Raising a lower bound with T1 and T2 operators, a few at a time: one C–O σ bond and two unpaired electrons of triplet ethyl formate

Triplet ethyl formate (C₃H₆O₂, SMILES CCOC=O, with its heavy atoms numbered from the left). Bond lengths in Å: O3–C4 1.40. We keep 4 electrons in 4 atom-centred combinations of ROHF/6-31G orbitals of the triplet, and freeze the other 36. They are 1 = sp(O3→C4), 2 = sp(C4→O3), 3 = p(O5), 4 = sp(C4).

Let a_p and b_p remove an up and a down electron from orbital p, and E_pq = a_p†a_q + b_p†b_q. Then H = Σ h_pq E_pq + ½ Σ (pq|rs) (E_pq E_rs − δ_qr E_ps) is defined by these rounded integrals, with h_pq = h_qp and (pq|rs) = (qp|rs) = (rs|pq). Any others are set to zero. That can drop small repulsion integrals. With that and the rounding, this H is only a model of the active space. Energies are in millihartree.
h11 = −2043, h22 = −1870, h33 = −1486, h44 = −1588, h12 = −512, h13 = 9, h14 = −6, h23 = 93, h24 = −73, h34 = 5
(11|11) = 1029, (11|22) = 531, (11|33) = 238, (11|44) = 372, (22|22) = 782, (22|33) = 328, (22|44) = 546, (33|33) = 727, (33|44) = 353, (44|44) = 566
(12|12) = 16, (14|14) = 4, (23|23) = 2, (24|24) = 46, (34|34) = 5
(11|13) = −8, (11|14) = −15, (11|23) = 7, (11|24) = 4, (11|34) = 2, (22|12) = 32, (22|13) = −2, (22|14) = 2, (22|23) = 13, (22|24) = 4, (33|13) = −10, (33|14) = 7, (33|23) = 11, (33|24) = −14, (33|34) = −4, (44|12) = 4, (44|13) = −3, (44|14) = 7, (44|23) = 7, (44|24) = 18, (44|34) = −3
(12|24) = 2, (14|24) = −2

E₀ is the lowest energy of this finite-basis H for 4 electrons with total spin 1. ⟨H⟩ is linear in the moments γ_pq = ⟨E_pq⟩ and Γ(pq|rs) = ⟨E_pq E_rs⟩ − δ_qr γ_ps, the spin-free one- and two-electron reduced density matrices (RDMs). As H is real, we can take the state to be real, with γ_pq = γ_qp and Γ(pq|rs) = Γ(rs|pq) = Γ(qp|sr). Minimizing ⟨H⟩ over all values of the moments that meet a chosen set of necessary conditions is a semidefinite program, and gives a lower bound (the variational 2-RDM method, or bootstrap).

Our operators are the excitations E_pq, the triplet excitations M_pq = √6 b_p†a_q, the singlet pairs S_pq = b_q a_p + b_p a_q, the triplet pairs T_pq = √6 a_q a_p, the hole pairs S† and T†, and c_p = √2 a_p and c†. The square roots only clear fractions. Averaging a state over all directions of its spin leaves γ and Γ unchanged, so we always do so, for trial states too. Then γ and Γ determine the averages of our operators' products, through ⟨a_p†a_q⟩ = γ_pq/2, ⟨a_p†b_r†b_s a_q⟩ = [2Γ(pq|rs) + Γ(ps|rq)]/6 and ⟨a_p†a_r†a_s a_q⟩ = [Γ(pq|rs) − Γ(ps|rq)]/6, and the same with a and b exchanged.

The N-representability conditions that we impose are:
- Sum rules, two for the number of electrons and one for the total spin: Σ γ_pp = 4, Σ_r Γ(pq|rr) = 3γ_pq and Σ Γ(pq|qp) = −4.
- The square O†O has ⟨O†O⟩ ≥ 0 for every real combination O of the operators in a chosen basis, so that their moment matrix ⟨A†B⟩ is positive semidefinite. It has a block for each type of operator, and the constant 1 counts as type E. Complete blocks give the P (S, T), Q (S†, T†) and G (E, M) conditions.

For a cubic operator O, the three-body terms cancel in the anticommutator {O†, O} = O†O + OO†, which we take as its square. So ⟨{O†, O}⟩ ≥ 0 is one more condition on the same moments (Erdahl). Cubic operators in the basis get blocks of their own, with entries ⟨{A†, B}⟩. The blocks Ec and Ma hold the products E_pq c_r (spin 1/2) and M_pq a_r (spin 3/2), and if complete they give the T2 condition. Sc and Ta hold S_pq c_r (spin 1/2) and T_pq a_r (spin 3/2), and give T1. Not all are independent, as S_pq c_r + S_qr c_p + S_rp c_q = 0.

This H is small enough to diagonalize, so we do that first. To make a trial state, we take the main kets of the exact lowest state, and optimize and round their amplitudes. This trial state, which we don't normalize, gives an upper bound. In its kets, pq creates the singlet pair a_p†b_q† + a_q†b_p†, pp creates a_p†b_p†, and a lone p creates a_p†.
ψ = 500|11 3 4⟩ + 453|12 3 4⟩ + 283|22 3 4⟩ + 71|22 1 3⟩ − 70|11 2 4⟩ − 69|11 2 3⟩ + 65|22 1 4⟩ + 60|33 1 4⟩ + 38|33 2 4⟩ + 38|44 1 3⟩ + 20|44 2 3⟩ + 17|34 1 2⟩ + 14|33 1 2⟩ + 6|24 1 3⟩ − 6|44 1 2⟩
Its energy is U ≈ −5508.480, and its correlation energy, counted from the determinant of its most occupied natural orbitals, is 16.9. The orbitals hold 1.23, 0.79, 0.99 and 0.99 electrons. By the gap we mean U minus the lower bound, and by a gain or loss a rise or fall of the lower bound. We also use E₀ to judge our progress and decide when to stop.

We start with every linear and quadratic operator in the basis. The bound is then −5509.347.

At each step we look for single operators or small groups that would rule out the current minimizer, and shortlist them, mainly by cheap estimates that use ψ. We try each candidate by solving again, and keep the one that raises the bound most per operator. Those that we show or work through are picked afterwards: the winner, and a sample that favours large gains and violations. Choices are made before rounding, and ties or very near ties are broken arbitrarily. Gains, losses and computed bounds follow from the rounded gaps, so a very small gain or loss shows as zero. Moments, matrix entries, weights and other diagnostics are each rounded from unrounded values, so they can disagree in the last digits, or show as zero when small. Numbers are computed in floating point unless they are called proved. Proved bounds are rounded outwards, and the windows between them come from the printed numbers, as do percentages. By the minimizer we mean the optimal moments, taken near their analytic centre if they aren't unique.

The dual solution is a certificate: it writes ⟨H⟩ as the bound plus nonnegative terms, such as weighted squares. A term's slack is its value in ψ, so the slacks add up to the gap and show where the bound, or ψ, falls short. In a tight certificate, an operator's square can therefore have a large weight only if the operator nearly annihilates ψ. A certificate's split into squares isn't unique, so squares that we quote in different places can come from different splits. If a square averages to −v at the minimizer, forcing it up to zero should raise the bound by about kv²/2, where k is its stiffness. A new operator often gains more than that, since it allows other squares too. One extra solve gives the stiffness of every square: 1/k = gᵀ(∇²Φ)⁻¹g, where g is the gradient of that average with respect to the independent moments, and Φ = −μ Σ log det is the interior-point solver's barrier, summed over the blocks and scalar inequalities, at the central path's point with μ = gap/200.

Step 1. The gap is 0.867. We try 15 candidates, and show 7.
Slack in each block or other part of the certificate, leaving out any that rounds to zero: E 0.12, M 0.38, S 0.23, S† 0.14.
Terms with most slack, taking at most one from each block: the square of M21 − 0.99 M12 − 0.94 M22 + 0.76 M11 + … with weight 79 has 0.24; the square of S44 + 0.98 S24 − 0.88 S14 + 0.62 S33 + … with weight 11 has 0.22; the square of S14† + 0.98 S11† + 0.98 S24† + 0.75 S33† + … with weight 8.9 has 0.12.
(a) The minimizer has Γ(24|42) = −0.411 (−0.397 in ψ; coefficient 46 in ⟨H⟩, counting every term with this moment). For A = S24c1 and B = S14c2,
⟨{A†, A}⟩ = 4 − 2γ11 − 2γ22 − 2γ44 + Γ(11|22) + Γ(11|44) + 2Γ(22|44) + 2Γ(24|42) = 0.502
⟨{A†, B}⟩ = −2 + γ11 + γ22 + γ44 − Γ(11|44) + Γ(12|21) − Γ(14|41) − Γ(22|44) − Γ(24|42) = 0.555, ⟨{B†, B}⟩ = 4 − 2γ11 − 2γ22 − 2γ44 + Γ(11|22) + 2Γ(11|44) + 2Γ(14|41) + Γ(22|44) = 0.573
So O = A − 0.9B has ⟨{O†, O}⟩ = −0.033, against 0.020 in ψ.
Adding S14c2 and S24c1 would give the enlarged matrix the lowest eigenvalue −0.018, whose eigenvector's square has stiffness 1500, which suggests a gain of 0.24. They gain 0.156, though neither helps alone.
(b) The minimizer has Γ(24|42) = −0.411 (−0.397 in ψ; coefficient 46 in ⟨H⟩). For A = S14c2 and B = S12c4,
⟨{A†, A}⟩ = 4 − 2γ11 − 2γ22 − 2γ44 + Γ(11|22) + 2Γ(11|44) + 2Γ(14|41) + Γ(22|44) = 0.573
⟨{A†, B}⟩ = −2 + γ11 + γ22 + γ44 − Γ(11|22) − Γ(11|44) − Γ(12|21) − Γ(14|41) + Γ(24|42) = −1.128, ⟨{B†, B}⟩ = 4 − 2γ11 − 2γ22 − 2γ44 + 2Γ(11|22) + Γ(11|44) + 2Γ(12|21) + Γ(22|44) = 2.184
So O = A + 0.5B has ⟨{O†, O}⟩ = −0.0090, against 0.0051 in ψ.
Adding S12c4 and S14c2 would give eigenvalue −0.0072 and stiffness 9900, so we expect 0.26. They gain 0.156, though neither helps alone.
(c) The minimizer has Γ(24|42) = −0.411 (−0.397 in ψ; coefficient 46 in ⟨H⟩). For A = S24c1, B = S14c2 and C = S24c3,
⟨{A†, A}⟩ = 4 − 2γ11 − 2γ22 − 2γ44 + Γ(11|22) + Γ(11|44) + 2Γ(22|44) + 2Γ(24|42) = 0.502
⟨{A†, B}⟩ = −2 + γ11 + γ22 + γ44 − Γ(11|44) + Γ(12|21) − Γ(14|41) − Γ(22|44) − Γ(24|42) = 0.555, ⟨{B†, B}⟩ = 4 − 2γ11 − 2γ22 − 2γ44 + Γ(11|22) + 2Γ(11|44) + 2Γ(14|41) + Γ(22|44) = 0.573
⟨{A†, C}⟩ = −2γ13 + Γ(13|22) + Γ(13|44) = 0.06, ⟨{B†, C}⟩ = γ13 + Γ(12|23) − Γ(13|44) − Γ(14|43) = −0.06, ⟨{C†, C}⟩ = 4 − 2γ22 − 2γ33 − 2γ44 + Γ(22|33) + 2Γ(22|44) + 2Γ(24|42) + Γ(33|44) = 0.92
So O = A − 0.9B − 0.1C has ⟨{O†, O}⟩ = −0.046, against 0.0055 in ψ.
Adding S14c2, S24c1 and S24c3 would give eigenvalue −0.026 and stiffness 1600, so we expect 0.54. They gain 0.305, though none of them helps alone.
Gains from other candidates: S12c4 and S24c1 → 0.156; S14c2, S23c4 and S24c1 → 0.304; S14c2, S24c1 and S34c2 → 0.172; T12a3, T13a4 and T23a4 → 0.008.
We keep S14c2, S24c1 and S24c3.

Step 2. The gap is 0.562. We try 25 candidates, and show 10.
Terms with most slack: the square of M11 + 0.89 M21 − 0.88 M12 − 0.51 M22 + … with weight 103 has 0.15; the square of S33† + 0.72 S13† + 0.43 S11† + 0.31 S23† + … with weight 13 has 0.10.
The minimizer has Γ(24|42) = −0.405 (−0.397 in ψ; coefficient 46 in ⟨H⟩). For A = S24c1, B = S14c2, C = S24c3 and D = S33c4,
⟨{A†, A}⟩ = 4 − 2γ11 − 2γ22 − 2γ44 + Γ(11|22) + Γ(11|44) + 2Γ(22|44) + 2Γ(24|42) = 0.51279
⟨{A†, B}⟩ = −2 + γ11 + γ22 + γ44 − Γ(11|44) + Γ(12|21) − Γ(14|41) − Γ(22|44) − Γ(24|42) = 0.53968, ⟨{B†, B}⟩ = 4 − 2γ11 − 2γ22 − 2γ44 + Γ(11|22) + 2Γ(11|44) + 2Γ(14|41) + Γ(22|44) = 0.58589
⟨{A†, C}⟩ = −2γ13 + Γ(13|22) + Γ(13|44) = 0.0631, ⟨{B†, C}⟩ = γ13 + Γ(12|23) − Γ(13|44) − Γ(14|43) = −0.0624, ⟨{C†, C}⟩ = 4 − 2γ22 − 2γ33 − 2γ44 + Γ(22|33) + 2Γ(22|44) + 2Γ(24|42) + Γ(33|44) = 0.934
⟨{A†, D}⟩ = −2Γ(13|23) = −0.0047, ⟨{B†, D}⟩ = −2Γ(13|23) = −0.0047, ⟨{C†, D}⟩ = 2γ23 − 2Γ(23|33) − 2Γ(23|44) − 2Γ(24|43) = −0.066, ⟨{D†, D}⟩ = 8 − 8γ33 − 4γ44 + 4Γ(33|33) + 4Γ(33|44) = 0.072
So O = A − 0.94B − 0.14C − 0.1D has ⟨{O†, O}⟩ = −0.0010, against 0.0016 in ψ.
Adding S33c4 would give eigenvalue −0.00052 and stiffness 130000, so we expect 0.018. It gains 0.010.
Other candidates:
add | lowest eigenvector of the enlarged matrix | eigenvalue −v | eigenvector's square in ψ | k | kv²/2 | gain
S11c4, S13c4, S22c4 | 0.7 S24c1 − 0.4 S22c4 + 0.4 S11c4 − 0.3 S14c2 + … | −0.019 | 0.0007 | 410 | 0.074 | 0.061
S11c4, S44c1 | 0.6 S24c1 + 0.6 S44c1 − 0.5 S14c2 + 0.09 S11c4 + … | −0.0086 | 0.0011 | 2700 | 0.10 | 0.096
S13c2, S23c1, S33c1 | 0.6 S13c2 − 0.5 S23c1 − 0.4 S24c1 + 0.4 S14c2 + … | −0.015 | 0.0041 | 820 | 0.092 | 0.170
S13c4 | 0.7 S24c1 − 0.7 S14c2 − 0.09 S24c3 + 0.024 S13c4 | −0.00053 | 0.00092 | 130000 | 0.018 | 0.010
S14c3 | 0.7 S24c1 − 0.7 S14c2 − 0.09 S24c3 − 0.023 S14c3 | −0.00055 | 0.0010 | 130000 | 0.020 | 0.011
S23c4 | 0.7 S24c1 − 0.7 S14c2 + 0.2 S23c4 + 0.1 S24c3 | −0.00047 | 0.0025 | 4300 | <0.001 | 0.002
S44c1 | 0.7 S24c1 − 0.7 S14c2 + 0.2 S44c1 − 0.09 S24c3 | −0.0019 | 0.0030 | 12000 | 0.022 | 0.028
S44c3 | 0.7 S24c1 − 0.7 S14c2 − 0.2 S44c3 − 0.1 S24c3 | −0.0025 | 0.0014 | 3700 | 0.012 | 0.022
T12a3, T12a4, T23a4 | 0.9 T12a4 − 0.5 T12a3 + 0.07 T23a4 | −0.0036 | 0.0010 | 2900 | 0.019 | 0.031
We keep S13c2, S23c1 and S33c1. To see why S13c2 and S23c1 go together, note that S13c2|12 3 4⟩ = S23c1|12 3 4⟩ and S13c2|34 1 2⟩ = −S23c1|12 3 4⟩. In ψ, |12 3 4⟩ and |34 1 2⟩ have amplitudes 453 and 17, so they cancel in S13c2 − 0.96 S23c1. Its square averages to 0.017 in ψ, against 0.50 for S13c2 alone. The new certificate has S23c1 in the square of S13c2 − 0.9 S23c1 − 0.24 S33c1 − 0.18 S24c1 + …, with weight 11, and its cross terms with S23c1 supply 9.4 of the coefficient 14 of Γ(11|23) in ⟨H⟩.

Step 3. The gap is 0.392. We try 19 candidates, and show 6.
Terms with most slack: the square of M11 − 0.92 M12 + 0.86 M21 − 0.51 M22 + … with weight 100 has 0.12; the square of S24c1 − 0.96 S13c2 − 0.9 S14c2 + 0.88 S23c1 + … with weight 8.0 has 0.10; the square of E34 + 0.88 E33 − 0.43 E22 + 0.33 E43 + … with weight 32 has 0.07.
The minimizer has Γ(12|31) = 0.092 (0.088 in ψ; coefficient 0 in ⟨H⟩) and Γ(23|33) = −0.0532 (−0.0522 in ψ; coefficient 22 in ⟨H⟩). For A = S33c1, B = S13c2, C = S23c1 and D = S11c3,
⟨{A†, A}⟩ = 8 − 4γ11 − 8γ33 + 4Γ(11|33) + 4Γ(33|33) = 0.0427
⟨{A†, B}⟩ = 2γ23 + 2Γ(12|31) − 2Γ(23|33) = 0.0128, ⟨{B†, B}⟩ = 4 − 2γ11 − 2γ22 − 2γ33 + Γ(11|22) + 2Γ(11|33) + 2Γ(13|31) + Γ(22|33) = 0.493
⟨{A†, C}⟩ = −4γ23 + 2Γ(11|23) + 4Γ(23|33) = 0.0023, ⟨{B†, C}⟩ = −2 + γ11 + γ22 + γ33 − Γ(11|33) + Γ(12|21) − Γ(13|31) − Γ(22|33) − Γ(23|32) = 0.538, ⟨{C†, C}⟩ = 4 − 2γ11 − 2γ22 − 2γ33 + Γ(11|22) + Γ(11|33) + 2Γ(22|33) + 2Γ(23|32) = 0.602
⟨{A†, D}⟩ = 4γ13 − 4Γ(11|13) − 4Γ(13|33) = 0.254, ⟨{B†, D}⟩ = 2γ12 − 2Γ(11|12) + 2Γ(13|32) = −0.252, ⟨{C†, D}⟩ = 2γ12 − 2Γ(11|12) − 2Γ(12|33) − 2Γ(13|32) = −0.273, ⟨{D†, D}⟩ = 8 − 8γ11 − 4γ33 + 4Γ(11|11) + 4Γ(11|33) = 1.73
So O = A − 0.6B + 0.44C − 0.16D has ⟨{O†, O}⟩ = −0.0076, against 0.0046 in ψ.
Adding S11c3 would give eigenvalue −0.0074 and stiffness 3300, so we expect 0.090. It gains 0.058.
Other candidates:
add | eigenvector | −v | in ψ | k | kv²/2 | gain
S11c4, S22c4 | 0.7 S24c1 − 0.4 S14c2 − 0.3 S22c4 + 0.3 S11c4 + … | −0.015 | 0.0034 | 580 | 0.065 | 0.073
S14c3 | 0.6 S13c2 − 0.6 S23c1 − 0.4 S24c1 + 0.05 S14c3 + … | −0.0021 | 0.0014 | 130000 | 0.29 | 0.058
S22c3 | 0.7 S33c1 − 0.5 S13c2 + 0.5 S23c1 − 0.1 S22c3 + … | −0.0057 | 0.00027 | 6700 | 0.11 | 0.095
S34c2 | 0.7 S34c2 + 0.4 S14c2 − 0.4 S23c1 − 0.4 S24c1 + … | −0.0024 | 0.0025 | 1900 | 0.005 | 0.006
S44c2 | 0.5 S13c2 − 0.5 S23c1 − 0.4 S24c1 + 0.4 S44c2 + … | −0.0019 | 0.0032 | 3100 | 0.006 | 0.007
We keep S22c3, which takes three electrons from sp(C4→O3) and p(O5). The new certificate has S22c3 in the square of S24c1 − 0.91 S14c2 − 0.85 S13c2 − 0.21 S24c3 − 0.13 S22c3 + …, with weight 8.9, and its cross terms with S22c3 supply 1.9 of the coefficient 8 of Γ(22|24) in ⟨H⟩.

Step 4. The gap is 0.297. We try 20 candidates.
As a check, we then solve for each operator not yet in block Sc, with these gains: S11c2 → 0.005; S11c3 → 0.022; S11c4 → 0.007; S12c3 → 0.000; S12c4 → 0.000; S13c4 → 0.021; S14c3 → 0.017; S22c1 → 0.003; S22c4 → 0.012; S23c4 → 0.006; S33c2 → 0.001; S33c4 → 0.006; S34c1 → 0.010; S34c2 → 0.006; S44c1 → 0.006; S44c2 → 0.007; S44c3 → 0.030.
The best of these is also the best of our candidates. We keep S44c3, which takes three electrons from p(O5) and sp(C4).

Step 5. The gap is 0.267. We try 15 candidates, and show 7.
The minimizer has Γ(14|42) = −0.4653 (−0.4684 in ψ; coefficient −4 in ⟨H⟩) and Γ(24|42) = −0.403 (−0.397 in ψ; coefficient 46 in ⟨H⟩). For A = S11c4, B = S22c4, C = S24c1 and D = S44c3,
⟨{A†, A}⟩ = 8 − 8γ11 − 4γ44 + 4Γ(11|11) + 4Γ(11|44) = 1.740
⟨{A†, B}⟩ = 4Γ(12|12) = 1.463, ⟨{B†, B}⟩ = 8 − 8γ22 − 4γ44 + 4Γ(22|22) + 4Γ(22|44) = 1.747
⟨{A†, C}⟩ = 2γ12 − 2Γ(11|12) − 2Γ(12|44) − 2Γ(14|42) = −0.264, ⟨{B†, C}⟩ = 2γ12 − 2Γ(12|22) + 2Γ(14|42) = 0.258, ⟨{C†, C}⟩ = 4 − 2γ11 − 2γ22 − 2γ44 + Γ(11|22) + Γ(11|44) + 2Γ(22|44) + 2Γ(24|42) = 0.519
⟨{A†, D}⟩ = −4Γ(13|14) = −0.020, ⟨{B†, D}⟩ = −4Γ(23|24) = 0.035, ⟨{C†, D}⟩ = 2Γ(13|24) = −0.009, ⟨{D†, D}⟩ = 8 − 4γ33 − 8γ44 + 4Γ(33|44) + 4Γ(44|44) = 0.061
So O = A − B + C + 0.9D has ⟨{O†, O}⟩ = −0.030, against 0.0079 in ψ.
Adding S11c4 and S22c4 would give eigenvalue −0.015 and stiffness 240, so we expect 0.027. They gain 0.026, and separately they gain 0.004 and 0.006.
Other candidates:
add | eigenvector | −v | in ψ | k | kv²/2 | gain
S11c3 | 0.6 S13c2 + 0.4 S44c3 + 0.4 S11c3 − 0.4 S22c3 + … | −0.0087 | 0.00023 | 450 | 0.017 | 0.019
S13c4 | 0.5 S24c1 − 0.5 S14c2 − 0.4 S33c1 + 0.1 S13c4 + … | −0.0016 | 0.0010 | 2200 | 0.003 | 0.005
S14c3 | 0.6 S24c1 − 0.5 S14c2 − 0.4 S33c1 − 0.1 S14c3 + … | −0.0014 | 0.0011 | 2000 | 0.002 | 0.003
S23c4 | 0.5 S23c4 − 0.5 S14c2 + 0.5 S24c3 + 0.4 S24c1 + … | −0.0027 | 0.0012 | 2300 | 0.008 | 0.011
S34c2 | 0.7 S34c2 + 0.5 S14c2 − 0.4 S24c1 + 0.2 S33c1 + … | −0.0036 | 0.0017 | 1300 | 0.008 | 0.011
S44c2 | 0.7 S13c2 − 0.6 S23c1 + 0.2 S44c2 + 0.2 S44c3 + … | −0.00032 | 0.00042 | 13000 | 0.001 | 0.002
We keep S11c3, which takes three electrons from sp(O3→C4) and p(O5). The new certificate has S11c3 in the square of S33c1 + 0.96 S44c3 + 0.84 S13c2 + 0.62 S11c3 + …, with weight 1.5, and its cross terms with S11c3 supply −7.2 of the coefficient −20 of Γ(13|33) in ⟨H⟩.

Step 6. The gap is 0.248. We try 14 candidates, and show 6.
Slack by part: E 0.056, M 0.109, S 0.019, S† 0.037, Sc 0.027.
add | eigenvector | −v | in ψ | k | kv²/2 | gain
S11c4, S22c4 | 0.7 S24c1 + 0.4 S11c4 − 0.4 S22c4 − 0.3 S14c2 + … | −0.014 | 0.0003 | 250 | 0.025 | 0.029
S13c4 | 0.5 S24c1 − 0.5 S33c1 − 0.5 S14c2 + 0.2 S13c4 + … | −0.0020 | 0.0011 | 2100 | 0.004 | 0.008
S14c3 | 0.5 S33c1 − 0.5 S24c1 + 0.5 S14c2 + 0.2 S14c3 + … | −0.0019 | 0.0013 | 1900 | 0.003 | 0.007
S23c4 | 0.5 S23c4 − 0.5 S14c2 + 0.5 S24c3 + 0.5 S24c1 + … | −0.0028 | 0.0012 | 2700 | 0.011 | 0.017
S34c2 | 0.7 S34c2 + 0.5 S14c2 − 0.4 S24c1 − 0.1 S23c1 + … | −0.0039 | 0.0017 | 1600 | 0.012 | 0.017
S44c2 | 0.7 S13c2 − 0.5 S23c1 − 0.3 S14c2 + 0.3 S44c2 + … | −0.00054 | 0.00032 | 9100 | 0.001 | 0.004
We keep S23c4, which takes three electrons from sp(C4→O3), p(O5) and sp(C4). Note that S24c3|12 3 4⟩ = −S23c4|12 3 4⟩ and S24c3|34 1 2⟩ = S23c4|12 3 4⟩. In ψ, |12 3 4⟩ and |34 1 2⟩ have amplitudes 453 and 17, so they cancel in S24c3 + 0.96 S23c4. Its square averages to 0.015 in ψ, against 1.0 for S24c3 alone. The new certificate has S23c4 in the square of S24c3 + 0.97 S23c4 − 0.1 S14c2 + 0.08 S23c1 + …, with weight 19, and its cross terms with S23c4 supply 3.2 of the coefficient 4 of Γ(14|22) in ⟨H⟩.

Step 7. The gap is 0.231. We try 14 candidates, and show 9.
Terms with most slack: the square of M11 − 0.91 M12 + 0.89 M21 − 0.53 M22 + … with weight 101 has 0.10; the square of S23c4 + 0.89 S24c3 − 0.74 S14c2 + 0.67 S24c1 + … with weight 11 has 0.042.
The minimizer has Γ(12|42) = 0.0616 (0.0599 in ψ; coefficient 4 in ⟨H⟩). For A = S22c1, B = S11c3, C = S11c4 and D = S23c1,
⟨{A†, A}⟩ = 8 − 4γ11 − 8γ22 + 4Γ(11|22) + 4Γ(22|22) = 0.0752
⟨{A†, B}⟩ = −4Γ(12|32) = 0.2580, ⟨{B†, B}⟩ = 8 − 8γ11 − 4γ33 + 4Γ(11|11) + 4Γ(11|33) = 1.734
⟨{A†, C}⟩ = −4Γ(12|42) = −0.2465, ⟨{B†, C}⟩ = −4γ34 + 4Γ(11|34) = 0.028, ⟨{C†, C}⟩ = 8 − 8γ11 − 4γ44 + 4Γ(11|11) + 4Γ(11|44) = 1.740
⟨{A†, D}⟩ = −4γ23 + 2Γ(11|23) + 4Γ(22|23) = −0.0088, ⟨{B†, D}⟩ = 2γ12 − 2Γ(11|12) − 2Γ(12|33) − 2Γ(13|32) = −0.279, ⟨{C†, D}⟩ = −2Γ(12|43) − 2Γ(13|42) = 0.007, ⟨{D†, D}⟩ = 4 − 2γ11 − 2γ22 − 2γ33 + Γ(11|22) + Γ(11|33) + 2Γ(22|33) + 2Γ(23|32) = 0.60
So O = A − 0.16B + 0.14C − 0.06D has ⟨{O†, O}⟩ = −0.0014, against 0.00004 in ψ.
Adding S11c4 and S22c1 would give eigenvalue −0.0029 and stiffness 3300, so we expect 0.014. They gain 0.093, and separately they gain 0.019 and 0.018.
Gains from other candidates: S11c2 and S11c4 → 0.045; S11c4 → 0.019; S11c4 and S22c4 → 0.042; S22c1 → 0.018; S22c4 → 0.020; S33c4 → 0.012; S34c1 → 0.019; S44c2 → 0.013.
We keep S11c4 and S22c1. Note that S22c1|22 1 3⟩ = −S11c4|11 3 4⟩. These kets have amplitudes 71 and 500 in ψ, so they cancel in S22c1 + 0.14 S11c4. Its square averages to 0.041 in ψ, against 0.074 for S22c1 alone. The new certificate has S11c4 in the square of S22c1 + 0.14 S11c4 − 0.12 S11c3 − 0.08 S23c4 + …, with weight 73.

Step 8. The gap is 0.138. We try 9 candidates, and show 6.
Terms with most slack: the square of S23c4 + 0.89 S24c3 − 0.72 S14c2 + 0.64 S24c1 + … with weight 18 has 0.054; the square of M21 − 0.95 M12 + 0.86 M11 − 0.82 M22 + … with weight 75 has 0.035.
(a) The minimizer has Γ(14|44) = 0.0377 (0.0372 in ψ; coefficient 14 in ⟨H⟩) and γ14 = −0.0315 (−0.0310 in ψ; coefficient −12 in ⟨H⟩). For A = S44c2, B = S14c2 and C = S11c4,
⟨{A†, A}⟩ = 8 − 4γ22 − 8γ44 + 4Γ(22|44) + 4Γ(44|44) = 0.02789
⟨{A†, B}⟩ = −4γ14 + 2Γ(14|22) + 4Γ(14|44) = 0.11077, ⟨{B†, B}⟩ = 4 − 2γ11 − 2γ22 − 2γ44 + Γ(11|22) + 2Γ(11|44) + 2Γ(14|41) + Γ(22|44) = 0.5718
⟨{A†, C}⟩ = −4Γ(12|14) = 0.0541, ⟨{B†, C}⟩ = 2γ12 − 2Γ(11|12) + 2Γ(14|42) = −0.260, ⟨{C†, C}⟩ = 8 − 8γ11 − 4γ44 + 4Γ(11|11) + 4Γ(11|44) = 1.741
So O = A − 0.22B − 0.06C has ⟨{O†, O}⟩ = −0.00026, against 0.00066 in ψ.
Adding S44c2 would give eigenvalue −0.0019 and stiffness 1700, so we expect 0.003. It gains 0.005.
(b) The minimizer has Γ(24|44) = 0.0294 (0.0299 in ψ; coefficient 36 in ⟨H⟩) and Γ(24|42) = −0.3997 (−0.3970 in ψ; coefficient 46 in ⟨H⟩). For A = S44c1, B = S24c1, C = S14c2 and D = S11c4,
⟨{A†, A}⟩ = 8 − 4γ11 − 8γ44 + 4Γ(11|44) + 4Γ(44|44) = 0.0357
⟨{A†, B}⟩ = −4γ24 + 2Γ(11|24) + 4Γ(24|44) = −0.0399, ⟨{B†, B}⟩ = 4 − 2γ11 − 2γ22 − 2γ44 + Γ(11|22) + Γ(11|44) + 2Γ(22|44) + 2Γ(24|42) = 0.525
⟨{A†, C}⟩ = 2γ24 + 2Γ(12|41) − 2Γ(24|44) = −0.0379, ⟨{B†, C}⟩ = −2 + γ11 + γ22 + γ44 − Γ(11|44) + Γ(12|21) − Γ(14|41) − Γ(22|44) − Γ(24|42) = 0.538, ⟨{C†, C}⟩ = 4 − 2γ11 − 2γ22 − 2γ44 + Γ(11|22) + 2Γ(11|44) + 2Γ(14|41) + Γ(22|44) = 0.572
⟨{A†, D}⟩ = 4γ14 − 4Γ(11|14) − 4Γ(14|44) = −0.2126, ⟨{B†, D}⟩ = 2γ12 − 2Γ(11|12) − 2Γ(12|44) − 2Γ(14|42) = −0.259, ⟨{C†, D}⟩ = 2γ12 − 2Γ(11|12) + 2Γ(14|42) = −0.260, ⟨{D†, D}⟩ = 8 − 8γ11 − 4γ44 + 4Γ(11|11) + 4Γ(11|44) = 1.741
So O = A + 0.3B − 0.17C + 0.14D has ⟨{O†, O}⟩ = −0.0012, against 0.00065 in ψ.
Adding S44c1 would give eigenvalue −0.0028 and stiffness 5000, so we expect 0.020. It gains 0.025.
Gains from other candidates: S11c2 → 0.020; S13c4 → 0.009; S22c4 → 0.017; S33c2 → 0.007.
We keep S44c1, which takes three electrons from sp(O3→C4) and sp(C4).

Step 9. The gap is 0.113. We try 8 candidates.
As a check, we then solve for each operator not yet in block Sc, with these gains: S11c2 → 0.031; S12c3 → 0.000; S12c4 → 0.000; S13c4 → 0.017; S14c3 → 0.016; S22c4 → 0.013; S33c2 → 0.008; S33c4 → 0.011; S34c1 → 0.007; S34c2 → 0.000; S44c2 → 0.008.
The best of these is also the best of our candidates. We keep S11c2, which takes three electrons from sp(O3→C4) and sp(C4→O3). Note that S11c2|11 2 4⟩ = −2 S13c2|12 3 4⟩. These kets have amplitudes −70 and 453 in ψ, so they cancel in S11c2 − 0.31 S13c2. Its square averages to 0.034 in ψ, against 0.060 for S11c2 alone. The new certificate has S11c2 in the square of S11c2 − 0.24 S13c2 − 0.19 S44c3 − 0.12 S22c1 + …, with weight 52, and its cross terms with S11c2 supply 50 of the coefficient 64 of Γ(12|22) in ⟨H⟩.

In tables, O combines the new operators, and perhaps some already in the basis, so that its square has a negative average at the minimizer.

Steps 10 and 11, showing only what we keep:
step | gap | add | O | ⟨{O†, O}⟩ | in ψ | gain
10 | 0.082 | S13c4 | S24c1 + S44c3 − 0.9 S14c2 + 0.24 S13c4 + 0.2 S11c2 | −0.0026 | 0.0044 | 0.017
11 | 0.065 | S14c3 | S13c4 + 0.96 S14c3 − 0.8 S33c1 + 0.08 S11c4 + 0.06 S11c3 + 0.04 S24c1 | −0.00061 | 0.0011 | 0.009

With 16 operators added, the bound is −5508.536 and the gap is 0.056. We stop here, because little is left to gain in this way.

To judge what completing one block would gain, we can add up kv²/2 over the negative eigenvectors that it would have at the last minimizer:
block | lowest eigenvalue | Σ kv²/2 | gain
Ec | −0.0013 | 0.051 | 0.055
Ma | 0.0001 | 0 | 0.000
Sc | −0.0013 | 0.006 | 0.015
Ta | 0.0006 | 0 | 0.000
Completing every cubic block would leave a gap of 0.001.

To see which of the first 10 choices still matter, we take each out of the final basis in turn:
operators | gain when added | loss if removed now
S14c2, S24c1, S24c3 | 0.305 | 0.472
S13c2, S23c1, S33c1 | 0.170 | 0.272
S22c3 | 0.095 | 0.017
S44c3 | 0.030 | 0.012
S11c3 | 0.019 | 0.030
S23c4 | 0.017 | 0.016
S11c4, S22c1 | 0.093 | 0.105
S44c1 | 0.025 | 0.029
S11c2 | 0.031 | 0.027
S13c4 | 0.017 | 0.010

The sum-of-squares certificate for the conditions that we chose, rounded to rational numbers and verified in exact arithmetic, proves E₀ ≥ −5508.537. These are some of its main squares:
weight | operator | slack
112 | M12 − 0.79 M21 − 0.75 M11 + 0.74 M22 + … | 0.021
59 | S22c1 + 0.16 S11c4 − 0.14 S11c3 + 0.12 S44c1 + … | 0.001
58 | S11c2 − 0.28 S13c2 + 0.19 S22c3 − 0.17 S44c3 + … | 0.001
22 | S13c4 + 0.92 S14c3 − 0.31 S33c1 + 0.29 S44c3 + … | 0.006
19 | S24c1 − 0.9 S14c2 + 0.3 S44c1 − 0.26 S24c3 + … | 0.008
10 | S33c1 + 0.8 S23c1 − 0.55 S13c2 − 0.39 S22c3 + … | 0.003
Note that S24c1|12 3 4⟩ = S14c2|12 3 4⟩ and S24c1|34 1 2⟩ = −S14c2|12 3 4⟩. In ψ, |12 3 4⟩ and |34 1 2⟩ have amplitudes 453 and 17, so they cancel in S24c1 − 0.96 S14c2. Its square averages to 0.019 in ψ, against 0.53 for S24c1 alone.

With the trial state, we have proved −5508.537 ≤ E₀ ≤ −5508.479, a window of 0.058, or 0.34% of ψ's correlation energy. Our earlier diagonalization gave E₀ ≈ −5508.481, so the lower bound is off by 0.056 and the upper by 0.002.